The lowest band of a two-dimensional electron in a stepped magnetic field

H = −∂²/∂x² + (−i∂/∂y − A(x))² acts in the continuum plane. The field B = A′ is 2 for x < 0, 0 for 0 < x < 2, 2 for 2 < x < 3 and 1 for x > 3, and A(0) = 0. Enclose E, the bottom of the spectrum.

Bounds are rounded outwards (lower ones down, upper ones up), and the least values of G and the parabolas' minima are rounded down. Gaps come from the printed numbers.

Here A = 2x, 0, 2x − 4 and x − 1 in turn. For ψ = e^(iky)f(x), the potential for f is (A − k)², with lowest level E(k). The commutator of the two velocities gives H ≥ B ≥ 0. Keeping some kinetic energy, H ≥ −0.64∂²/∂x² + 0.6B, a potential with steps 1.2, 0, 1.2 and 0.6 whose spectrum starts above 0.477.

From above, take f = 3 + 2x − x² on −1 < x < 3, and 0 elsewhere.
x | ∫f² | ∫f′² | ∫Af² | ∫A²f²
−1 to 0 | 53/15 | 28/3 | −29/15 | 172/105
0 to 2 | 406/15 | 8/3 | 0 | 0
2 to 3 | 53/15 | 28/3 | 29/15 | 172/105
The best k is ⟨A⟩ = 0, with energy 0.6250 + 0.0960 − 0, so E ≤ 0.721.

At k = 0, for any continuous F, expanding ∫(f′ + Ff)² ≥ 0 bounds E(k) by the least of G = F′ − F² + A².
x | F | G | least
below −0.5 | −0.62 + 1.6x | 1.2156 + 1.984x + 1.44x² | 0.532
−0.5 to −0.25 | −0.66 + 1.52x | 1.0844 + 2.0064x + 1.6896x² | 0.503
−0.25 to 0 | −0.71 + 1.32x | 0.8159 + 1.8744x + 2.2576x² | 0.488
0 to 0.25 | −0.71 + x | 0.4959 + 1.42x − x² | 0.495
0.25 to 0.5 | −0.64 + 0.72x | 0.3104 + 0.9216x − 0.5184x² | 0.508
0.5 to 0.75 | −0.56 + 0.56x | 0.2464 + 0.6272x − 0.3136x² | 0.481
0.75 to 1 | −0.53 + 0.52x | 0.2391 + 0.5512x − 0.2704x² | 0.500
1 to 1.25 | −0.53 + 0.52x | 0.2391 + 0.5512x − 0.2704x² | 0.505
1.25 to 1.5 | −0.58 + 0.56x | 0.2236 + 0.6496x − 0.3136x² | 0.492
1.5 to 1.75 | −0.76 + 0.68x | 0.1024 + 1.0336x − 0.4624x² | 0.495
1.75 to 2 | −1.18 + 0.92x | −0.4724 + 2.1712x − 0.8464x² | 0.484
2 to 2.25 | −1.58 + 1.12x | 14.6236 − 12.4608x + 2.7456x² | 0.486
2.25 to 2.5 | −1.58 + 1.12x | 14.6236 − 12.4608x + 2.7456x² | 0.485
2.5 to 2.75 | −1.18 + 0.96x | 15.5676 − 13.7344x + 3.0784x² | 0.471
2.75 to 3 | 0.47 + 0.36x | 16.1391 − 16.3384x + 3.8704x² | 0.478
above 3 | −1.45 + x | −0.1025 + 0.9x | 2.597
So E(0) ≥ 0.471, against an uncertified estimate of 0.577. That is weaker than the commutator bound.

Outside −4 ≤ k ≤ 6, |A − k| ≥ 4 for 0 ≤ x ≤ 3. Any zero of A − k then has 2.5 magnetic lengths of uniform field on each side. Cut out with Neumann ends, that oscillator starts above 0.98|B|, and the potential is higher everywhere else, so E(k) ≥ 0.98. In between, E(k) − k² is a minimum of functions linear in k, so it's concave and lies above its chords. Fine step potentials bound E(k) at each node:
k | E(k) ≥ | parabola below E back to the last node (rounded) | its minimum
−4 | 1.999 | – | –
−2.4 | 1.976 | k² + 6.3856k + 11.5415 | 1.347 at −3.19
−1 | 1.265 | k² + 2.8921k + 3.1571 | 1.066 at −1.45
−0.2 | 0.609 | k² + 0.3800k + 0.6450 | 0.609 at −0.2
0 | 0.576 | k² + 0.0350k + 0.5760 | 0.575 at −0.02
0.2 | 0.606 | k² − 0.0500k + 0.5760 | 0.575 at 0.03
1 | 1.198 | k² − 0.4600k + 0.6580 | 0.605 at 0.23
2.5 | 1.163 | k² − 3.5233k + 3.7213 | 0.617 at 1.76
3.3 | 1.025 | k² − 5.9725k + 9.8443 | 0.926 at 2.99
4 | 1.001 | k² − 7.3343k + 14.3381 | 0.890 at 3.67
5 | 0.999 | k² − 9.0020k + 21.0090 | 0.749 at 4.50
6 | 0.999 | k² − 11.0000k + 30.9990 | 0.749 at 5.50
The weakest stretch, 0 to 0.2, gives E ≥ 0.575.

Finite elements at k = 0.005 give E ≤ 0.576698. Adding nodes where the bound is weakest, with each E(k) bounded to five places:
nodes | weakest k | lower | gap/max abs(B) | seconds
2 | 1.05 | −24 | 12 | 0.9
4 | −1.42 | −4.7 | 2.6 | 1
7 | 5.00 | 0.00 | 0.29 | 2
11 | −0.16 | 0.552 | 0.012 | 3
14 | 0.01 | 0.576613 | 4.3e-5 | 4
With 14 nodes, the parabolas stay above the unrounded upper bound outside [−0.04, 0.04], so any minimizing k lies there.

At k = 0.005, ⟨x⟩ ≈ 1.01, ⟨(A − k)²⟩ ≈ 0.155 and E″ ≈ 1.6, and the regions hold 0.1041, 0.7869, 0.1056 and 0.0034 of the state (uncertified). The band dips at least 0.423 below the bulk Landau level 1.